Two-dimensional He⁺ in a harmonic well and in an electric field of 600: bounding the mean square of z from both sides by a moment bootstrap

An electron moves in the xz plane at distance r from a nucleus of charge 2 fixed at the origin. A harmonic trap centred on the origin has frequency 50 along z and 0 across. An electric field of 600 is parallel to z. E is the ground-state energy. In atomic units
  H = −∇²/2 + V, with V = −2/r + 600z + 1250z².
Take it as known from a trial state that E ≤ −52.8274. The trial state's other means are not bounds, however. The task is to bound the mean square of z in the exact state, without a basis set.

The configurations are |z| ≤ r. The lowest state is unique and has no nodes, so it is a function of r and z. With Δ = ∇²,
  |∇r|² = 1, |∇z|² = 1, ∇r·∇z = z/r, Δr = 1/r, Δz = 0.
The quantity to bound is the mean of O = z². In the trial state, which comes from a large variational calculation, this mean is about 0.062 (computed).

Let ψ be the lowest state, ⟨X⟩ the mean of X with weight |ψ|², and g = ∇ ln ψ. For any function f, ⟨f(H − E)⟩ = 0, which after integrating by parts reads
  ⟨f|g|²/2 + f(V − E) − Δf/4⟩ = 0.
For any vector field Y, integrating by parts gives
  ⟨Y·g + div Y/2⟩ = 0,
where div(h∇v) = ∇h·∇v + hΔv. Here Y and ∇f must stay bounded near the charges, have no jumps, and grow at most like a power, so that no boundary term is left. The bootstrap keeps a few of these identities, forgets that they come from a wave function, and allows any probability distribution of the configuration and of g that satisfies them. The bound is the most extreme mean of any allowed distribution. An identity that this distribution already satisfies can't improve it alone. One that it violates may not either, if other distributions tie with it. To prove a bound, add the identities with multipliers, so that f and Y become sums, and κ multiplies the virial theorem, ⟨|g|²/2 − V′/2⟩ = 0, where V′ is the derivative of V with respect to a dilation, which multiplies each term by its degree in length. Completing the square in g gives
  ⟨f(V − E) − κV′/2 − Δf/4 + div Y/2 − |Y|²/(2(f + κ))⟩ ≤ 0, provided that f ≥ 0 and f + κ ≥ 0.
As f ≥ 0, this stays true with E raised to −52.8274. Call the function in these brackets U. Then if O + U ≥ C everywhere, ⟨O⟩ ≥ C, and if O − U ≤ C everywhere, ⟨O⟩ ≤ C. “Proved” means that this was verified rigorously for all configurations by Bernstein subdivision. Proved bounds are rounded outwards. Limits are for ε → 0⁺, and a vanishing probability can still add to a mean that is large there. The distributions are rounded, so they meet even the kept identities only to within about 3% of their terms.

Each round scans a list of 27 simple identities (26 for the upper bound) for single additions, taking each f with its matching Y. It also looks for groups, by adding all the identities up to some degree and, if they gain, dropping the least useful in turn. It sets aside additions that gain too little, are numerically doubtful, or would bring more than 6 new identities or 14 in all. Of the rest it keeps the one with the largest estimate of ln(old gap/new gap)/(n + 1), even if another has a better bound. Here n is the number of identities added, and the gap is to the trial state's mean of O. Any other additions shown are picked afterwards, and only if their bounds are worse and don't nearly tie. The tests on the distributions also come afterwards, and play no part in the choice.

First the lower bound. Start with (1) and (2):
  (1) f = 1: ⟨|g|²⟩/2 − 2⟨1/r⟩ + 600⟨z⟩ + 1250⟨z²⟩ − E = 0.
  (2) Y = ∇r: ⟨∇r·g⟩ + ⟨1/r⟩/2 = 0.
With f = 0.0005 and Y = 0.002∇r, ⟨O⟩ ≥ 0.008 is proved.
The allowed distribution with the smallest ⟨O⟩ is about this one (computed), which no wave function has:
  probability 0.922 at r = 0.116, z = −0.093 (at 143° to +z), with g = −4∇r
  probability 0.078 at r = 1/ε + 0.093, z = −0.093 (far away, at 90° to +z), with g = −4∇r

Round 1. Some of the candidate identities, tested on this distribution with E = −52.8274:
  (3) Y = z∇r: ⟨z∇r·g⟩ + ⟨z/r⟩ = 0.
    Here the left side is 0.372 − 0.739 ≈ −0.367.
  (4) f = z: ⟨z|g|²⟩/2 − 2⟨z/r⟩ + 600⟨z²⟩ + 1250⟨z³⟩ − E⟨z⟩ = 0.
    Here the left side is −0.74 + 1.48 + 5.19 − 1.01 − 4.91 ≈ 0.01.
  (5) Y = ∇z: ⟨∇z·g⟩ = 0.
    Here the left side is 2.96.
  (6) The virial theorem, from ⟨[H, G]⟩ = 0 for the generator G of dilations: ⟨|g|²⟩/2 − ⟨1/r⟩ − 300⟨z⟩ − 1250⟨z²⟩ = 0.
    Here the left side is 8.0 − 7.9 + 27.9 − 10.8 ≈ 17.2.
Adding identities to those kept so far would give (computed):
  (3): no gain (meaning under about 1% of what is left to gain)
  (3) and (4): no gain
  (5): no gain
  (6): ⟨O⟩ ≥ 0.034
Keep (6). With f = 0.0008, Y = 0.0064∇r and κ = 0.0016, ⟨O⟩ ≥ 0.033 is proved.
The allowed distribution with the smallest ⟨O⟩ is about this one (computed), which no wave function has:
  probability 0.785 at r = 0.2, z = −0.2 (along −z), with g = −2.67∇r
  probability 0.16 at r = 0.2, z = 0 (at 90° to +z), with g = −2.67∇r
  probability 0.055 at r = 0.2, z = 0.2 (along +z), with g = −2.67∇r
  probability 0.33ε at r = ε, z = 0 (at the origin, at 90° to +z), with g = −2.67∇r

Round 2. Some of the candidate identities, tested on this distribution with E = −52.8274:
  (5) as above.
    Here the left side is 1.95.
  (4) as above.
    Here the left side is −0.5 + 1.5 + 20.2 − 7.3 − 7.7 ≈ 6.2.
  (3) as above.
    Here the left side is 0.390 − 0.730 ≈ −0.340.
  (7) Y = z∇z: ⟨z∇z·g⟩ + 1/2 = 0.
    Here the left side is −0.449 + 0.500 ≈ 0.051.
  (8) Y = z²∇r: ⟨z²∇r·g⟩ + 3⟨z²/r⟩/2 = 0.
    Here the left side is −0.090 + 0.252 ≈ 0.162.
  (9) f = z²: ⟨z²|g|²⟩/2 − 1/2 − 2⟨z²/r⟩ + 600⟨z³⟩ + 1250⟨z⁴⟩ − E⟨z²⟩ = 0.
    Here the left side is 0.12 − 0.50 − 0.34 − 3.50 + 1.68 + 1.78 ≈ −0.76.
  (10) f = rz: ⟨rz|g|²⟩/2 − 3⟨z/r⟩/4 − 2⟨z⟩ + 600⟨rz²⟩ + 1250⟨rz³⟩ − E⟨rz⟩ = 0.
    Here the left side is −0.10 + 0.55 + 0.29 + 4.03 − 1.46 − 1.54 ≈ 1.77.
  (11) Y = rz∇r: ⟨rz∇r·g⟩ + 3⟨z⟩/2 = 0.
    Here the left side is 0.078 − 0.219 ≈ −0.141.
Adding identities to those kept so far would give (computed):
  (3), (4), (5), (7), (8) and (9): ⟨O⟩ ≥ 0.0519
  (3): no gain
  (5): no gain
  (7): no gain
  (10) and (11): no gain
Keep (3), (4), (5), (7), (8) and (9). Leaving one of them out would give, for example (computed):
  (3), (4), (5), (7) and (8) alone: ⟨O⟩ ≥ 0.0400
  (3), (4), (5), (7) and (9) alone: ⟨O⟩ ≥ 0.0469
With f = 0.0024 + 0.0031z + 0.01z², Y = (0.0132 + 0.066z + 0.18z²)∇r + (0.0245 + 0.1z)∇z and κ = 0.00142, ⟨O⟩ ≥ 0.0514 is proved.

Round 3. Some of the candidate identities:
  (12) Y = z³∇r: ⟨z³∇r·g⟩ + 2⟨z³/r⟩ = 0.
  (13) Y = z²∇z: ⟨z²∇z·g⟩ + ⟨z⟩ = 0.
  (14) f = z³: ⟨z³|g|²⟩/2 − 3⟨z⟩/2 − 2⟨z³/r⟩ + 600⟨z⁴⟩ + 1250⟨z⁵⟩ − E⟨z³⟩ = 0.
  (15) f = r: ⟨r|g|²⟩/2 − ⟨1/r⟩/4 − 2 + 600⟨rz⟩ + 1250⟨rz²⟩ − E⟨r⟩ = 0.
  (16) Y = r∇r: ⟨r∇r·g⟩ + 1 = 0.
Adding identities to those kept so far would give (computed):
  (12): no gain
  (13): ⟨O⟩ ≥ 0.0530
  (10) and (11): no gain
  (12) and (14): no gain
  (12) and (13): ⟨O⟩ ≥ 0.0541
  (15) and (16): no gain
Keep (12) and (13). With f = 0.00264 + 0.0086z + 0.009z², Y = (0.0128 + 0.08z + 0.25z² + 0.2z³)∇r + (0.0285 + 0.175z + 0.24z²)∇z and κ = 0.00098, ⟨O⟩ ≥ 0.0539 is proved.
One more round was tried, but did not end in a better proved bound.

Now the upper bound. Start with (1) and (2).
With f = 0.002 and Y = 0.008∇r, ⟨O⟩ ≤ 0.151 is proved.
The allowed distribution with the largest ⟨O⟩ is about this one (computed), which no wave function has:
  probability 1 at r = 0.387, z = −0.387 (along −z), with g = −4∇r
  probability 5.4ε at r = ε, z = 0 (at the origin, at 90° to +z), with g = −4∇r

Round 1. Some of the candidate identities, tested on this distribution with E = −52.8274:
  (7) as above.
    Here the left side is −1.55 + 0.50 ≈ −1.05.
  (5) as above.
    Here the left side is 4.00.
  (6) as above.
    Here the left side is 8 − 8 + 116 − 187 ≈ −71.
Adding identities to those kept so far would give (computed):
  (7): no gain
  (5): no gain
  (6): ⟨O⟩ ≤ 0.102
Keep (6). With f = 0.00115, Y = 0.003∇r and κ = −0.0008, ⟨O⟩ ≤ 0.103 is proved.

Round 2. Some of the candidate identities:
  (17) f = r²: ⟨r²|g|²⟩/2 − 1 − 2⟨r⟩ + 600⟨r²z⟩ + 1250⟨r²z²⟩ − E⟨r²⟩ = 0.
  (18) Y = r²∇r: ⟨r²∇r·g⟩ + 3⟨r⟩/2 = 0.
Adding identities to those kept so far would give (computed):
  (7): no gain
  (3): ⟨O⟩ ≤ 0.089
  (17) and (18): no gain
Keep (3). With f = 0.00093, Y = (0.002 + 0.006z)∇r and κ = −0.0009, ⟨O⟩ ≤ 0.091 is proved.

Round 3. Adding identities to those kept so far would give (computed):
  (5): ⟨O⟩ ≤ 0.0884
  (4): no gain
  (15) and (16): no gain
  (5), (8), (9) and (13): ⟨O⟩ ≤ 0.0707
  (7): ⟨O⟩ ≤ 0.0889
Keep (5), (8), (9) and (13). Leaving one of them out would give, for example (computed):
  (5), (8) and (9) alone: ⟨O⟩ ≤ 0.0851
  (5), (9) and (13) alone: ⟨O⟩ ≤ 0.0751
With f = 0.00177 + 0.011z², Y = (0.00666 + 0.05z + 0.14z²)∇r + (0.013 − 0.18z²)∇z and κ = −0.00086, ⟨O⟩ ≤ 0.071 is proved.

Round 4. Adding identities to those kept so far would give (computed):
  (4): ⟨O⟩ ≤ 0.0692
  (15) and (16): no gain
Keep (4). With f = 0.00214 − 0.003z + 0.008z², Y = (0.0073 + 0.046z + 0.14z²)∇r + (0.019 − 0.26z²)∇z and κ = −0.00064, ⟨O⟩ ≤ 0.0695 is proved.

Together, 0.0539 ≤ ⟨O⟩ ≤ 0.0695.